Bounds on the spread of a 11b₂ hole in cis-HAsAsH

HAsAsH is a chain H–As–As–H with dihedral angle τ (0° is cis), with its middle bond along z, lying in the yz plane when planar. It has As–H = 1.53 Å, As–As = 2.27 Å, ∠HAsAs = 98° and τ = 0°. Ĥ is the Coulomb Hamiltonian of 10 electrons (58 more are frozen) in 9 orbitals: 11b₂² 12a₁² 12b₂² 13a₁² 5b₁² of Hartree–Fock (RHF) in cc-pVDZ, and the 4 virtual combinations closest to the STO-3G space. Its rounded integrals define a finite-basis problem, not the continuum one. Energies are in eV, with totals counted from E(RHF) = −4469.484 Eh. The Fock levels are 11b₂ −19.11 (75% on As), 12a₁ −13.86 (61% on As), 12b₂ −10.78 (68% on As), 13a₁ −10.02 (100% on As), 5b₁ −8.77 (100% on As), 5a₂ 1.55 (100% on As), 13b₂ 7.33 (99% on As), 14a₁ 8.54 (51% on As) and 14b₂ 11.34 (57% on As). Percentages are uncertified weights of orbitals on sets of like atoms and, below, of vectors in excitations i → a of the RHF determinant (only the largest are listed).

ψ is the lowest of 1402 ¹A₁ states (in C₂v). An electron is suddenly removed from 11b₂. Bound the probability F(t) that the ion is left less than t above ψ, from k Lanczos steps on the normalized hole state. Their diagonal and off-diagonal elements a_k and b_k are fixed by its first 2k energy moments (ψ comes from an untimed, verified diagonalization). Bounds are rounded outwards. Widths are taken from the printed bounds; other table entries, intermediate steps and diagnostics use unrounded values.

The 11b₂ spin orbital has occupation 0.9937, and its hole spreads over 2264 ²B₂ states with mean a₁ = 19.216, against Koopmans' 19.11. The variance, b₁² = 2.981², is 28% 12a₁ 12b₂ → 14a₁, 16% 12b₂² → 14b₂ and 12% 13a₁² → 13b₂. By Cantelli, F(15) ≤ 2.981²/(2.981² + 4.216²) ≈ 0.334 and F(27) ≥ 7.784²/(2.981² + 7.784²) ≈ 0.872.

With a₂ = 24.403 and b₂ = 6.453, the orthonormal polynomials at t = 21 are p₁ = 1.784/2.981 = 0.5985 and p₂ = (−3.403×0.5985 − 2.981)/6.453 = −0.7776. So a line at 21 can hold at most 1/(1 + 0.5985² + 0.7776²) ≈ 0.510. It does so when the Lanczos matrix is extended to 3×3 with the diagonal element 21 − 6.453×0.5985/(−0.7776) ≈ 26.0, which gives the rounded weights 0.4657 at 16.6, 0.5096 at 21 and 0.0247 at 32. By the Chebyshev–Markov–Stieltjes inequalities, its weight below t, without and with that line, encloses the true one: F(21) is in [0.465, 0.976]. No gap is needed.

The chain goes on with (a, b) = (36.5, 13.1), (36.5, 18.7), …, and 32 steps take 140 ms. The table bounds F(t), and its last row the most that any cell of a fine partition of the energy axis can hold:
t | k = 1 | k = 2 | k = 4 | k = 8 | k = 16 | k = 32
15 | [0, 0.334] | [0, 0.181] | [0, 0.096] | [0, 0.073] | [0.005, 0.031] | [0.008, 0.010]
17 | [0, 0.645] | [0, 0.587] | [0, 0.571] | [0.004, 0.461] | [0.009, 0.357] | [0.023, 0.140]
18 | [0, 0.858] | [0, 0.856] | [0.033, 0.800] | [0.050, 0.783] | [0.181, 0.721] | [0.450, 0.620]
19 | [0, 0.995] | [0.077, 0.936] | [0.227, 0.870] | [0.354, 0.830] | [0.485, 0.781] | [0.563, 0.724]
20 | [0.064, 1] | [0.284, 0.961] | [0.405, 0.916] | [0.545, 0.861] | [0.598, 0.831] | [0.698, 0.782]
21 | [0.263, 1] | [0.465, 0.976] | [0.526, 0.952] | [0.636, 0.895] | [0.674, 0.868] | [0.750, 0.801]
23 | [0.616, 1] | [0.677, 0.995] | [0.691, 0.991] | [0.733, 0.971] | [0.780, 0.935] | [0.827, 0.905]
27 | [0.872, 1] | [0.877, 1] | [0.911, 1] | [0.934, 0.999] | [0.952, 0.998] | [0.971, 0.995]
any one line | ≤ 1 | ≤ 0.90 | ≤ 0.77 | ≤ 0.74 | ≤ 0.65 | ≤ 0.54

Diagonalization (uncertified) finds the main lines 0.32 at 17.37 (35% 5b₁² → 13b₂), 0.22 at 17.57 (29% 5b₁² → 13b₂), 0.15 at 19.22 (16% 12b₂ 13a₁ → 14a₁) and 0.059 at 22.41 (30% 12a₁ 13a₁ → 13b₂). The widest interval left, at t = 18, is 0.43 eV from the line at 17.57. No line has half the weight, but 32 steps do not prove it.

For each hole, the same bounds on F at a window's two ends bound the weight in it:
hole | occupation | a₁ | b₁ | k | heaviest Ritz line | window | weight in it
11b₂ | 0.994 | 19.22 | 2.98 | 32 | 0.507 at 17.51 | 16 to 20 | [0.666, 0.764]
12a₁ | 0.986 | 14.16 | 3.28 | 32 | 0.639 at 12.97 | 11 to 15 | [0.852, 0.853]
12b₂ | 0.985 | 11.08 | 3.85 | 32 | 0.909 at 10.09 | 8 to 12 | [0.908, 0.909]
13a₁ | 0.986 | 10.22 | 3.39 | 32 | 0.943 at 9.52 | 8 to 12 | [0.942, 0.943]
5b₁ | 0.950 | 9.42 | 2.13 | 32 | 0.982 at 9.14 | 7 to 11 | [0.981, 0.983]